A strict-correlation bound on the ground state of four electrons hopping on 7 sites of a square lattice

A finite lattice model has four spin-polarized electrons, at most one per site. The sites are A (0,0), B (0,1), C (1,1), D (0,2), E (1,2), F (1,3), G (2,3):

  A
  B C
  D E
    F G

The softened Coulomb pair energy 120/√(r² + 1) is rounded to w = 85, 69, 54, 49, 40, 36, 32 at squared distances r² = 1, 2, 4, 5, 8, 10, 13. A trap 26r² around E gives the rounded site energies v = A 130, B 52, C 26, D 26, E 0, F 26, G 52. With n_i counting the particles on site i, the Hamiltonian is Ĥ = T + Σ v_i n_i + W, where W is the total repulsion and T hops with amplitude −t = −15 along the bonds AB, BC, BD, CE, DE, EF, FG. E₀ is its lowest eigenvalue.

Bounds are rounded outwards (lower ones down, upper ones up). Gaps come from the printed numbers.

The pair energies are
   B  C  D  E  F  G
A 85 69 54 49 36 32
B    85 85 69 49 40
C       69 85 54 49
D          85 69 49
E             85 69
F                85

Upper bounds. Without hopping, the best configuration (list of occupied sites) is CDFG, with repulsion 69 + 54 + 49 + 69 + 49 + 85 = 375 and site energy 130, so E₀ ≤ 505. A trial vector from diagonalizing 35 states gives E₀ ≤ 469.67, with ⟨n⟩ = A 0.03, B 0.40, C 0.84, D 0.76, E 0.56, F 0.52, G 0.89. Gaps are relative to the 35.33 that hopping gains.

Lower bounds. For any potential u, Ĥ = (T + Σ (v_i + u_i) n_i) + (W − Σ u_i n_i). The first part describes free fermions, and is at least the sum of its lowest filled levels, which are rounded down here. The second is classical, and is at least its minimum over the 35 configurations.
1. Take u = 0. The filled levels sum to −17.70 + 16.89 + 26.00 + 30.67 = 55.86. The classical minimum is 322, at ACDG. So E₀ ≥ 377.86 (gap 260%).
2. Take u = −v, which leaves bare hopping. The filled levels sum to −33.96 − 19.19 − 7.33 + 0.00 = −60.48. The classical minimum is 375 + 130 = 505, at CDFG. So E₀ ≥ 444.52 (gap 71%).
3. Take the mean field of the trial occupations, Σ_{j≠i} w_ij ⟨n_j⟩, rounded and shifted: u = (30, 60, 30, 43, 93, 64, 0). The filled levels sum to 42.64 + 47.33 + 63.91 + 85.11 = 238.99. The classical minimum is 373 − 247 = 126, at ABEF. So E₀ ≥ 364.99 (gap 296%).
4. Maximize over u, which is Kohn–Sham theory with the strictly correlated functional, and round: u = (0, 59, 68, 72, 95, 64, 30). The filled levels sum to 62.25 + 73.16 + 93.31 + 96.11 = 324.83. The classical minimum is 338 − 197 = 141, at ADEG (tied with BCEF, BCFG, BDEG, CDEG and CDFG). So E₀ ≥ 465.83 (gap 11%).

Before u is rounded, mixtures of the free ground states and of the classical minima share one density, A 0.05, B 0.39, C 0.81, D 0.75, E 0.55, F 0.57, G 0.87 (uncertified; rounding makes them total 3.99). The determinant of the filled levels is itself a trial state, with energy at most 471.1. The gap of 3.84 has two sources: the trial vector lies 0.93 above step 4's sum of levels and 2.91 above its classical minimum. Eight of the vector's likeliest configurations are
configuration | repulsion W | Σu | W − Σu above its minimum | probability
CDFG | 69 + 54 + 49 + 69 + 49 + 85 = 375 | 234 | 0 | 0.255
CDEG | 69 + 85 + 49 + 85 + 49 + 69 = 406 | 265 | 0 | 0.243
BCEG | 85 + 69 + 40 + 85 + 49 + 69 = 397 | 252 | 4 | 0.102
BDEG | 85 + 69 + 40 + 85 + 49 + 69 = 397 | 256 | 0 | 0.082
BCFG | 85 + 49 + 40 + 54 + 49 + 85 = 362 | 221 | 0 | 0.079
CDEF | 69 + 85 + 54 + 85 + 69 + 85 = 447 | 299 | 7 | 0.047
BDFG | 85 + 49 + 40 + 69 + 49 + 85 = 377 | 225 | 11 | 0.037
BCDG | 85 + 85 + 40 + 69 + 49 + 49 = 377 | 229 | 7 | 0.036

Changing the hopping, with u optimized anew and each gap relative to that hopping's gain:
t | E₀ ≥, with u = 0 | E₀ ≥, best u | E₀ ≤ | gap
2 | 399.5 | 503.05 | 503.63 | 42%
5 | 397.1 | 496.43 | 498.22 | 26%
15 | 377.8 | 465.83 | 469.67 | 11%
50 | 261.7 | 335.14 | 339.82 | 2.8%
200 | −323.9 | −265.45 | −258.77 | 0.87%